Onsager's lower bound for Tb⁵⁵⁺

Tb⁵⁵⁺ (neon-like terbium) has 10 electrons and a fixed nucleus, with H = Σᵢ(−½∇ᵢ² − 65/rᵢ) + W (continuum, nonrelativistic, atomic units), where W sums 1/rᵢⱼ over 45 pairs. Bound its lowest energy E by replacing W with a one-electron potential.

Bounds are rounded outwards (lower ones down, upper ones up). Gaps and percentages come from the printed numbers.

The Hartree–Fock determinant 1s² 2s² 2p⁶ ¹S gives E ≤ −7895.4. Its repulsion, 538.8, is a spherical Hartree energy of 647.3 less X = 108.5 for exchange and self-interaction. Dropping W leaves hydrogenic shells with 2 and 8 electrons, so E ≥ −65²(2/2 + 8/8) = −8450.0.

Smear each electron into a unit cloud ∝ exp(−|x − xᵢ|²/s²). By Newton's theorem two clouds repel by at most 1/rᵢⱼ, and the 10 clouds minus any screening charge σ have positive Coulomb energy, a square that we drop. If σ is a sum of Gaussians with charges q and radii a,

W ≥ Σᵢu(rᵢ) − D,  u(r) = Σq erf(r/√(a² + s²))/r − 1/(√(2π)s),  D = ΣΣqq′/√(π(a² + a′²)).

The electrons are now independent, so E is at least the sum of the 10 lowest levels of −½∇² − 65/r + u, less D. One Gaussian, with q = 9.69, a = 0.068 and s = 0.032, makes u = 9.69 erf(r/√0.005648)/r − 1/(0.032√(2π)) and D = 9.69²/(0.068√(2π)) ≤ 550.87. Sturm counts bound the levels from below, per electron: 1s² −1985.10, 2s² −443.87, 2p⁶ −433.85, so E ≥ −7461.04 − 550.87 ≥ −8012.0.

Mean radii run from 0.023 to 0.097, so let each electron take, at each r, the allowed s that makes u largest. Each row refits the parameters (the first four rows start from the later ones), and its gap is measured from −7895.4.

Gaussians in σ | total charge | allowed widths | E ≥ | gap | gap/X | seconds
1 | 9.69 | 0.032 | −8012.0 | 116.6 | 1.07 | 0.5
3 | 10 | 0.031 | −8009.8 | 114.4 | 1.05 | 0.3
3 | 10.01 | 0.022, 0.043 | −7995.0 | 99.6 | 0.918 | 0.5
3 | 9.98 | 0.02, 0.032, 0.052 | −7990.7 | 95.3 | 0.878 | 0.4
1 | 9.29 | all | −7995.8 | 100.4 | 0.925 | 0.3
2 | 9.86 | all | −7986.6 | 91.2 | 0.841 | 0.4
3 | 9.96 | all | −7986.4 | 91.0 | 0.839 | 2

Of the first row's gap, more Gaussians alone remove 1.9%, free widths alone 14%, and both 22%.

With the single width 0.031, (q, a) = (1.21, 0.033), (3.73, 0.062), (5.06, 0.091) gives D ≤ 556.76 and, per electron, the lower bounds 1s² −1982.10, 2s² −443.64, 2p⁶ −433.59, so E ≥ −7453.02 − 556.76 ≥ −8009.8.

The last row's (q, a) = (1.49, 0.022), (3.6, 0.056), (4.87, 0.1) gives D ≤ 580.38 (the unrounded sum of self-energies near 40.3, 92.3, 94.6 and cross terms near 101, 80.0, 173). At a few radii, with one term for each Gaussian and the smeared electron's self-energy last, adding the terms as rounded:

r | best s | u(r) | screened charge 65 − ru
0.01 | 0.016 | 59 + 69 + 54 − 25 = 157 | 63.4
0.02 | 0.018 | 51 + 66 + 53 − 22 = 148 | 62.0
0.05 | 0.028 | 28.4 + 53.4 + 49.1 − 14.2 = 116.7 | 59.2
0.1 | 0.048 | 14.8 + 34.0 + 38.8 − 8.3 = 79.3 | 57.1
0.2 | 0.099 | 7.4 + 17.8 + 23.3 − 4.0 = 44.5 | 56.1

Its lowest levels, beside those of the bare nucleus:

subshell | electrons | −65²/2n² | level ≥ | running sum
1s | 2 | −2113 | −1968.12 | −3936.24
2s | 2 | −528 | −441.09 | −4818.42
2p | 6 | −528 | −431.26 | −7405.98

So E ≥ −7405.98 − 580.38 ≥ −7986.4, and the gap of 91.0 is 1.2% of the upper bound's size and 17% of the repulsion. Deleting each Gaussian in turn, without refitting, costs 34, 90 and 94.

Evaluating each step in the determinant splits the gap (uncertified):

source | first row | last row
smearing | 61.84 | 43.50
square: clouds about their mean | 51.82 | 46.92
square: that mean minus σ | 2.13 | 0.03
the rest: orbital relaxation, mesh and rounding | 0.81 | 0.55

The hole energy, u minus the potential of σ, stands in for exchange. Per electron:

orbital | ⟨r⟩ | s there | exchange | hole energy | ratio
1s | 0.023 | 0.019 | −22.2 | −33.5 | 1.5
2s | 0.097 | 0.046 | −8.06 | −14.2 | 1.8
2p | 0.082 | 0.040 | −7.98 | −16.2 | 2.0

Summed over the determinant's electrons, hole energies overshoot exchange by 23 and 62 in shells n = 1 and 2. The gap is 21% of the 2p orbital's binding energy, 426.